Two strictly correlated electrons in a dome-shaped cloud with a power-law core

In continuous three-dimensional space, two electrons have a density ρ that is the sum of a part ∝ (1 + r²/4)⁻⁴, holding 1, and a part ∝ (1 − r²/36)^(3/2) for r < 6, holding 1. Pairs at distance d repel with w = 1/d. V is the least mean repulsion of any plan, a joint distribution of the two positions with density ρ.

Bounds on the repulsion are rounded outwards (lower ones down, upper ones up). Gaps come from the printed numbers.

The distance is at most r₁ + r₂, with equality on opposite sides of the centre. Its mean is therefore at most ∫rρ ≈ 1·1.698 + 1·3.492 = 5.190, and as w is falling and convex, V ≥ w(∫rρ) ≥ 0.192. Placing the second electron at −r₁ gives V ≤ ∫ρ/(4r) ≤ 0.298. Convexity also makes it best to match small radii with large ones, since swapping partners brings two distances closer together whenever one pair has both larger radii. With N(r) the mean number within r, the optimal plan has N(r₁) = t and N(r₂) = 2 − t, for t uniform in (0, 1). The two radii meet at r = 2.39.

To bound its energy, cut t into K equal slices. Since w is convex, a pair's mean repulsion in a slice is at least w at its mean distance (Jensen), and at most the chord of w there, drawn across all distances that the positions' ranges allow (w at the least, if they are unbounded). For K = 5, with the chords from unrounded radii:
t | inner radius | outer radius | mean distance | repulsion ≥ | ≤
0 to 0.2 | 0 to 0.878 | 4.62 to ∞ | 0.628 + 5.15 | 0.1730 | 0.2165
0.2 to 0.4 | 0.878 to 1.23 | 3.99 to 4.62 | 1.06 + 4.29 | 0.1869 | 0.1885
0.4 to 0.6 | 1.23 to 1.57 | 3.43 to 3.99 | 1.3950 + 3.7072 | 0.1959 | 0.1976
0.6 to 0.8 | 1.57 to 1.95 | 2.90 to 3.43 | 1.752 + 3.163 | 0.2034 | 0.2053
0.8 to 1 | 1.95 to 2.39 | 2.39 to 2.90 | 2.1639 + 2.6415 | 0.2080 | 0.2102

Averaging over the slices, with the last upper bound standing for V in gap/V:
K | V ≥ | V ≤ | gap/V | time
1 | 0.192 | 0.418 | 117% | <0.01 s
2 | 0.193 | 0.243 | 26% | <0.01 s
5 | 0.19344 | 0.20362 | 5.3% | 0.01 s
20 | 0.19358 | 0.19500 | 0.73% | 0.05 s
100 | 0.19363 | 0.19399 | 0.19% | 0.2 s
500 | 0.193684 | 0.193745 | 0.031% | 1 s

The dual certificate is the Kantorovich potential u, with u′(r) = w′(r + f), where f is the partner's radius, and u(∞) = 0. Then u(r₁) + u(r₂) − w(d) is greatest on the plan, where it equals 0.373, so V = ∫ρu − 0.373. Uncertified values:
r | N(r) | f | w(r + f) | u(r) | u(f)
0.29 | 0.010 | 5.78 | 0.165 | 0.369 | 0.169
0.51 | 0.051 | 5.32 | 0.172 | 0.363 | 0.182
0.78 | 0.151 | 4.81 | 0.179 | 0.355 | 0.198
1.1 | 0.324 | 4.21 | 0.188 | 0.344 | 0.218
1.3 | 0.444 | 3.86 | 0.194 | 0.336 | 0.230
1.6 | 0.619 | 3.38 | 0.201 | 0.325 | 0.249
1.8 | 0.726 | 3.09 | 0.204 | 0.317 | 0.261
2.2 | 0.917 | 2.596 | 0.209 | 0.299 | 0.282
2.5 | 1.044 | 2.29 | 0.209 | 0.286 | 0.296
3.2 | 1.314 | 1.72 | 0.203 | 0.257 | 0.320
4 | 1.604 | 1.22 | 0.192 | 0.225 | 0.339
4.8 | 1.847 | 0.783 | 0.179 | 0.198 | 0.355